Temple and Schur bounds for Mn₃ as a triangle

Sites 1, 3 are Mn³⁺ (s = 2); site 2 is Mn⁴⁺ (s = 3/2). H = Σ J Sᵢ·Sⱼ over 3 bonds (model values, cm⁻¹):
J = 40 on 1–2
J = 36 on 2–3
J = −4 on 1–3
Bound E(S), the lowest energy of total spin S, and find the ground state's spin.

Bounds are rounded outwards (lower ones down, upper ones up), and the squared elements w and the terms of Schur's sum are rounded up. Errors and differences come from the printed numbers.

With S(…) summing spins, H is H₀ = −4 S₁·S₃ + 36 S(1,3)·S₂ plus V = 4 S₁·S₂. If S(1,3) has spin a, H₀ has Kambe's levels ε = −20 a(a+1) + 18 S(S+1) − 43.5. Also 4 S₁·S₂ ≥ −4×(3/2)×(2 + 1) = −18.

By Weyl, a sector's nth level is at least its nth ε − 18; ρ is this bound for n = 2. Its first Kambe state has ⟨H⟩ = η ≥ E, where each bond of V adds J × projection factors × the dot product of the groups it joins. V's squared elements w to other states follow from 6j symbols, and only nonzero ones are listed. Temple gives E ≥ η − Σw/(ρ − η) if η < ρ. The Schur complement gives E ≥ L if L < ρ and Σ w/(ε − 18 − L) ≤ η − L.

S = 5/2, 4 multiplets: a = 4 at ε = −286, 3 at −126, 2 at −6, 1 at 74.
  η = −286 + 4×(1/2)×(−15/2) = −301, and ρ = −144.
  To a = 3 at −126: w = 4²×135/112 < 19.286
  Temple: E ≥ −301 − 19.286/157 ≥ −301.1229.
  Schur: L = −301.1228 works, as 19.286/157.1228 ≤ 0.12275 ≤ 0.1228.

S = 3/2, 4 multiplets: a = 3 at ε = −216, 2 at −96, 1 at −16, 0 at 24.
  η = −216 + 4×(1/2)×(−6) = −228, and ρ = −114.
  To a = 2 at −96: w = 4²×9/5 = 28.8
  Temple: E ≥ −228 − 28.8/114 ≥ −228.253.
  Schur: L = −228.253 works, as 28.8/114.253 ≤ 0.2521 ≤ 0.253.

Diagonalization certifies −301.114854 ≤ E(5/2) ≤ −301.114853. Errors from that upper end, relative to η − E ≈ −301 + 301.114853 = 0.114853, with Schur and Ritz keeping the lowest Kambe states exactly:
  Weyl: ≥ −304 (2512%)
  Temple: ≥ −301.1229 (7.0%)
  1 state: ≥ −301.1228 (6.9%), ≤ −301 (100%)
  2 states: ≥ −301.114862 (<0.01%), ≤ −301.11471 (0.12%)
Second-order perturbation theory, −301 − 19.286/160 ≈ −301.1205, is too low by 4.9% of η − E.

For other spins Weyl gives E(7/2) ≥ −178 from a = 4, E(1/2) ≥ −168 from a = 2, E(9/2) ≥ −16 from a = 4, and no less for the rest. So S = 5/2 is lowest, by between −228.253 + 301.114853 = 72.861853 and −228 + 301.114854 = 73.114854 cm⁻¹.